Dicke model of 20 + 2 qubits with a direct dipole coupling

Qubits with Pauli matrices X, Y, Z form groups of N = 20 and 2, and Σₛ sums over group s. They couple to an untruncated mode through q = a + a† and yₛ = ΣₛXᵢ/√Nₛ. In units of a's quantum,
H = a†a + 0.5Σ₁Zᵢ + 0.75Σ₂Zᵢ + 0.6qy₁ + 0.25qy₂ + 0.25y₂².
Enclose the ground energy E over all spin sectors, and ⟨q²⟩.

Bounds are rounded outwards (lower ones down, upper ones up), and product states' energies are rounded up. Gaps come from the printed numbers.

With |A|² = A†A, a†a = |a − a†|²/4 + q²/4 − 1/2, so the commuting coordinates x = (q, y₁, y₂) have the potential xᵀKx/4, with K = [1, 1.2, 0.5; 1.2, 0, 0; 0.5, 0, 1]. The qubits' splittings are Δ = 1, 1.5. If each group were an oscillator (Holstein–Primakoff), the squared frequencies would be the eigenvalues of diag(1, 1, 1.5)(K + diag(0, 1, 1.5)), so z³ − 5.75z² + 6.685z + 2.025 = 0 and z ≈ −0.248, 2.09, 3.91. A negative root means that ⟨X⟩ = 0 is unstable at large N, so there is no estimate. A product state with ⟨X⟩ = 0.781, 0.66, and each mode in its best Gaussian state, gives E ≤ −12.4374. Ritz's method on 1488 permutation-symmetric states about ⟨X⟩ = 0 gives E ≤ −12.5227, a gain of C ≈ 0.0853.

From below, subtract |A|²/4 for one operator A on each mode and each qubit, as if the ground state were a Gaussian in x.
For a: A = (a − a†) + 0.82q + y₁ + 0.25y₂. Its commutator leaves (0.82 − 1)/2 = −0.09.
For a qubit of group 1: A = −icY + 1.27(X − y₁/√20) + (0.52q + 0.75y₁ − 0.08y₂)/√20. Its own X has the weight 1.27 + (0.75 − 1.27)/20 = 1.244, so c = 1/1.244 ≈ 0.80386 makes the commutator supply 0.5Z. In the sum over the group, Σ(X − y/√N)² = N − y² and its cross terms cancel, so the group costs 20(c² + 1.27²)/4 ≤ 11.2955.
For a qubit of group 2: A = −icY + 1.24(X − y₂/√2) + (0.21q − 0.12y₁ + 1.56y₂)/√2. Its own X has the weight 1.24 + (1.56 − 1.24)/2 = 1.4, so c = 1.5/1.4 ≈ 1.0714, and the cost is 2(c² + 1.24²)/4 ≤ 1.3428.
Let W's rows be the linear forms in x that end each A. What is left of K is
K + diag(0, 1.27², 1.24²) − WᵀW = [0.0131, 0.0152, 0.009; 0.0152, 0.036, −0.0028; 0.009, −0.0028, 0.0351].
That is positive semidefinite, with the nonzero pivots 0.013, 0.018, 0.019, so E ≥ −0.09 − 11.2955 − 1.3428 = −12.7283.

With more digits, and with parts of W left out:
restriction | lower bound | gap/C | time
no x in the mode's A (adiabatic) | −12.947 | 5.0 | 20 ms
W diagonal | −13.844 | 15 | 20 ms
no q in the qubits' A | −12.801 | 3.3 | 20 ms
no y in the mode's A | −12.935 | 4.8 | 20 ms
no restriction | −12.6787 | 1.8 | 10 ms

Re-optimized squares give H + 0.05q² ≥ −11.8909 and H − 0.05q² ≥ −14.2366. Subtracting E ≤ −12.5227 and dividing shows 12.636 ≤ ⟨q²⟩ ≤ 34.278 in the ground state, where a's vacuum has 1.

With one thing changed, and C taken afresh in each row:
change | product state's ⟨X⟩ | its energy | oscillator estimate | E | gap/C
mode–qubit couplings × 0.25 | 0, 0 | −11.250000 | −11.294422 | [−11.283528, −11.283500] | 8.4e-4
× 0.5 | 0, 0 | −11.25000 | −11.33835 | [−11.32792, −11.32768] | 0.0031
× 0.75 | 0, 0 | −11.2500 | −11.4586 | [−11.4453, −11.4408] | 0.024
× 1.5 | 0.962, 0.941 | −21.872 | unstable | [−22.004, −21.889] | 6.8
× 2 | 0.988, 0.983 | −37.2953 | unstable | [−37.3751, −37.3009] | 13
each N × 4 | 0.776, 0.592 | −50.206 | unstable | [−50.456, −50.296] | 1.8
each N × 20 | 0.774, 0.575 | −251.690 | unstable | [−251.942, −251.782] | 1.7